Moment hierarchy for the transverse-field Ising antiferromagnet on the rhombohedral lattice, J = (1, 0.5), h = 1.2

Spins 1/2 with Pauli matrices X, Y, Z sit on the infinite rhombohedral lattice (triangular layers in ABC stacking). Its 3D cell has one site (A), and A(1,−1,0) is A shifted by (1,−1,0) cells. Each cell's six bonds form two symmetry classes:
class 1, J₁ = 1: A–A(1,−1,0), A–A(1,0,1), A–A(0,1,1) (in a layer, making sheets)
class 2, J₂ = 0.5: A–A(1,0,0), A–A(0,1,0), A–A(0,0,1) (between layers, making a connected net)
H = Σ J ZᵢZⱼ − h Σ Xᵢ counts each bond once, with h = 1.2. Bound the ground-state energy per site, e.

Bounds and proved ranges are rounded outwards (lower ends down, upper ends up). Gaps and percentages come from the printed numbers.

Let z₁, z₂ be the means of ⟨ZZ⟩ over each class and x that of ⟨X⟩ over the sites. Then e = 3z₁ + 1.5 z₂ − 1.2 x. A site's X term anticommutes with its half of its bonds, of norm 4.5. Their squares add, so e ≥ −√(1.2² + 4.5²) ≥ −4.6573.

Any state bounds e from above. These repeat a unit along the given cell vectors, perhaps with commuting or disjoint gates on top, so that interval arithmetic can evaluate them on the infinite lattice.
optimized unit | repeated by | e ≤
two unentangled spins | (1,0,0) (1,−1,1) (0,1,1) | −1.74 + 10⁻⁶
two spins with 12 commuting gates exp(−iθSᶻSᶻ), one a bond, in local axes | (1,0,0) (1,−1,1) (0,1,1) | −1.7500
one 14-site cluster | (2,−1,−1) (1,0,2) (0,3,1) | −1.7457
one 14-site cluster joined by three 4-site and one 2-site gate | (2,−1,−1) (1,0,2) (0,3,1) | −1.7484

The matrix ⟨P†Q⟩ over any list of operators is positive semidefinite in every state. A ground state averaged over symmetries keeps its energy, so entries can be equated under translations and 12 point operations, and many vanish or coincide by spin symmetries and time reversal. Optimizing over the remaining entries, or moments, is a semidefinite program, whose dual certificate is verified in interval arithmetic. The list is centred on A, with 1 included, and reach is the sum of an operator's sites' distances from the centre, in bonds. For example, with A, A(1,−1,0), A(1,0,0), A(−1,1,0) as sites 0 to 3, the matrix's real part includes
P \ Q | Z₀ | Z₁ | Z₂ | Z₃ | iY₀
Z₀ | 1 | z₁ | z₂ | z₁ | x
Z₁ | z₁ | 1 | z₂ | ⟨Z₁Z₃⟩ | 0
Z₂ | z₂ | z₂ | 1 | ⟨Z₂Z₃⟩ | 0
Z₃ | z₁ | ⟨Z₁Z₃⟩ | ⟨Z₂Z₃⟩ | 1 | 0
iY₀ | x | 0 | 0 | 0 | 1

rung | operators added (how many) | moments | e ≥ | relative gap to −1.7500 | uncertified z₁, z₂, x | seconds
1 | X, Y, Z to reach 1 (39); H's own bond strings to reach 1 (12) | 36 | −1.9691 | 13% | −0.36, −0.15, 0.55 | <0.1
2 | X, Y, Z to reach 2 (165); H's own bond strings to reach 2 (36) | 207 | −1.9017 | 8.7% | −0.33, −0.16, 0.55 | 0.2
3 | other Pauli strings on bonds to reach 2 (288) | 1102 | −1.8262 | 4.4% | −0.29, −0.19, 0.56 | 2
4 | X, Y, Z to reach 3 (441); H's own bond strings to reach 4 (216) | 2615 | −1.8163 | 3.8% | −0.29, −0.19, 0.55 | 20

Starting from rung 3's −1.8262, each group of operators is either dropped or extended by one shell, and the extensions' gains were used to choose rung 4:
operators | e ≥ if dropped | next reach (how many) | moments | e ≥ if extended
X, Y, Z | −1.8939 | 3 (441) | 1802 | −1.8180
H's own bond strings | −1.8767 | 3 (120) | 1465 | −1.8252
other Pauli strings on bonds | −1.9017 | not run | – | –
Dropping other Pauli strings on bonds costs most, 0.0755 or 99% of that rung's gap. Of the extensions that were run, that of X, Y, Z gains most, 0.0082 or 11% of that rung's gap.

Rung 4 raises the −4.6573 found by hand to −1.8163, with a separate certificate that isn't printed. So −1.8163 ≤ e ≤ −1.7500, which is 0.0100 to 0.0763 below the unentangled state's −1.74. Diagonalizing 15 sites with periods (2,−1,2) (1,2,1) (1,−1,−2) gives an uncertified −1.6318, which the upper bound rules out for the infinite lattice. Minimizing and maximizing a mean under rung 3 and e ≤ −1.7500 bounds it too.
symmetry-averaged mean | rung 4, uncertified | best trial state | proved range
z₁ | −0.292 | −0.275 | −0.331 to −0.201
z₂ | −0.188 | −0.270 | −0.303 to −0.051
x | 0.548 | 0.434 | 0.302 to 0.781
ZZ on A–A(1,1,1) (2 steps) | 0.283 | not run | 0.031 to 0.883
ZZ on A–A(1,1,0) (2 steps) | 0.090 | not run | −0.296 to 0.300
ZZ on A–A(2,1,1) (3 steps) | −0.145 | not run | −0.335 to 0.108
ZZ on A–A(2,−2,1) (3 steps) | −0.254 | not run | not run

At other values of h, rung 3 and a state with commuting gates, its repeating unit and angles chosen afresh for each row, give these bounds, beside the rung's uncertified means:
h | e ≥ | e ≤ | relative gap | z₁ | z₂ | x | ZZ on A–A(1,1,1)
0.45 | −1.5372 | −1.5339 | 0.22% | −0.33 | −0.32 | 0.18 | 0.36
0.7 | −1.5994 | −1.5828 | 1.0% | −0.32 | −0.28 | 0.32 | 0.35
0.95 | −1.6984 | −1.6543 | 2.7% | −0.31 | −0.23 | 0.46 | 0.32
1.45 | −1.9769 | −1.8724 | 5.6% | −0.27 | −0.15 | 0.64 | 0.24
1.7 | −2.1474 | −2.0252 | 6.0% | −0.24 | −0.13 | 0.72 | 0.20
2.2 | −2.5386 | −2.4528 | 3.5% | −0.19 | −0.09 | 0.84 | 0.13